A moment bootstrap for the spinless t–V model on the star lattice at n = 3/4

Spinless fermions move on an infinite two-dimensional lattice with sites A, B, C, D, E and F in each cell. Each cell's bonds, with the far end's cell offset in brackets, are of two types:
  α (in triangles): A–B, A–C, B–C, D–E, D–F, E–F
  β (between triangles): A–D, E–B(1,0), F–C(0,1)
Each site has three bonds.

  H = Σ_bonds [−t T_ij + V n_i n_j],

with T_ij = c†_i c_j + h.c. and n_i = c†_i c_i. Here t = 1 and V = 1.5. There are n = 3/4 fermions per site, or 9/2 per cell, and e is the ground-state energy per site. Which families of operators raise the lower bound on e most?

Bounds on e are rounded outwards (lower ones down, upper ones up), and a tiny safety margin can shift even round values. Gaps and percentages come from the rounded bounds.

For any operators O_a, the matrix ⟨O_a† O_b⟩ is positive semidefinite. The expectation values (moments) of a ground state averaged over the symmetries of H obey this. So the least energy of all symmetric moments that do, and that have the given density, is a lower bound, which a sum of squares certifies. Sites are named by position, so B10 is site B of cell (1,0). The equation of motion
  [c(A00), H] = −[c(B00) + c(C00) + c(D00)] + 1.5 [n(B00) + n(C00) + n(D00)] c(A00)
suggests which O to try.

Positive density matrices on single bonds, kept throughout, give e ≥ 0.37499. At that optimum the amplitudes g = ⟨c†_i c_j⟩ around a site have Σg² = 3 × 0.250² ≈ 0.188, about at Pauli's limit ⟨n⟩(1 − ⟨n⟩) = 0.750 × 0.250 ≈ 0.188. Operators are taken from windows: those of radius 0 to 6, counted in bonds, around the sites A00 B00 C00 hold 3, 6, 12, 18, 30, 42 and 57 sites. Taking as O every c_i and c†_i in the largest window gives 0.63733. With windows of radius 0, 1, 2, 3, 5 and 6 this bound is 0.62499, 0.62499, 0.62499, 0.63205, 0.63634 and 0.63733.

Upper bounds come from trial states. Uncorrelated sites, filled at random, have energy 81/64. A Hartree–Fock state with about equal densities on all sites gives e ≤ 0.71366. Separate strips holding 17/18 of the bonds, in matrix-product states of bond dimension 120, give e ≤ 0.71112. A gap is the distance from a lower bound to 0.71112, relative to the energy 81/64 − 0.71112 ≈ 0.55451 gained over the uncorrelated sites.

Each round now tries every remaining family and keeps the best. One-site operators fill the window of radius 5, and the others that of radius 4, which has 39 bonds. Here a pair i, j is a bond; a triple i, j, k is any three connected sites; l is two bonds from i; ñ_i = n_i − ½. Adjoints are included. The 6-site ρ is the density matrix of the sites A00 B00 C00 D00 E00 F00. A ground state also has ⟨[H, O]⟩ = 0, which is tried for number-conserving O of low degree whose equation needs no new moments. Trials above a size limit were skipped. Each entry is the rise of the rounded lower bound, in percent of the distance 0.07379 from 0.63733 to the upper bound, and 0 stands for anything under 0.05.
family | new moments at first | round 1 | round 2 | round 3 | round 4 | round 5
{n_i, c†_i c_j} | 234 | 37.8 | 3.3 | 0.3 | 0.2 | kept
c_i c_j | 55 | 0 | 0 | 0 | 0 | not tried
ñ_i c_j | 387 | 49.7 | kept | kept | kept | kept
c†_i c_j c_k | 1124 | 0 | not tried | not tried | not tried | not tried
ñ_i ñ_j c_k | 1155 | 1.4 | not tried | not tried | not tried | not tried
c_i c_j c_k | 110 | 0 | 0 | 0 | 0 | not tried
c†_i c_l | 127 | 0 | 0 | 0 | 0 | not tried
ñ_i c_l | 453 | 0 | 12.1 | kept | kept | kept
6-site ρ | 143 | 19.6 | 0.9 | 1.2 | kept | kept
⟨[H, O]⟩ = 0 | 0 | no equations | 0.2 | 0.1 | 0.2 | 0.3
Once ñ_i c_j is in, the gain from ñ_i c_l grows from 0% to 12.1%. Most of what {n_i, c†_i c_j} offered in round 1 is also supplied by ñ_i c_j. Most of what 6-site ρ offered in round 1 is also supplied by ñ_i c_j.

In the ladder each row adds to those above it. The last columns are some uncertified means at one optimum. Sums and limits use their unrounded values.
added | moments | largest matrix | seconds for this solve alone | lower bound | gap | T_ij on α | n_i n_j on α | T_ij on β | Σg² | Pauli's limit
bonds only | 5 | 2 | <0.1 | 0.37499 | 61% | 0.500 | 0.500 | 0.500 | 0.188 | 0.188
c_i | 66 | 57 | <0.1 | 0.63733 | 13% | 0.245 | 0.500 | 0.485 | 0.089 | 0.188
ñ_i c_j | 453 | 135 | 1 | 0.67404 | 6.7% | 0.239 | 0.513 | 0.462 | 0.082 | 0.188
ñ_i c_l | 1266 | 207 | 8 | 0.68295 | 5.1% | 0.243 | 0.518 | 0.453 | 0.081 | 0.188
6-site ρ | 1365 | 207 | 10 | 0.68381 | 4.9% | 0.244 | 0.518 | 0.453 | 0.081 | 0.188
{n_i, c†_i c_j} | 1575 | 207 | 8 | 0.68395 | 4.9% | 0.244 | 0.519 | 0.453 | 0.081 | 0.188
⟨[H, O]⟩ = 0 | 1575 | 207 | 9 | 0.68415 | 4.9% | 0.243 | 0.519 | 0.453 | 0.081 | 0.188

From the bound 0.68415 after round 5, leaving out ñ_i c_j costs 0.00746; c_i costs 0.00731; ñ_i c_l costs 0.00429; 6-site ρ costs 0.00080; {n_i, c†_i c_j} costs 0.00021; ⟨[H, O]⟩ = 0 costs 0.00020.

The gap 0.02697 of the best bound splits among the terms of H by the difference of their uncertified means:
term | coefficient per site | mean in the bound | in the best trial state | part of the gap
T_ij on α bonds | −1 | 0.2434 | 0.2353 | 0.008
n_i n_j on α bonds | 1.5 | 0.5187 | 0.5224 | 0.006
T_ij on β bonds | −0.5 | 0.4531 | 0.4315 | 0.011
n_i n_j on β bonds | 0.75 | 0.5014 | 0.5046 | 0.002

Result: 0.68415 ≤ e ≤ 0.71112, a gap of 4.9%.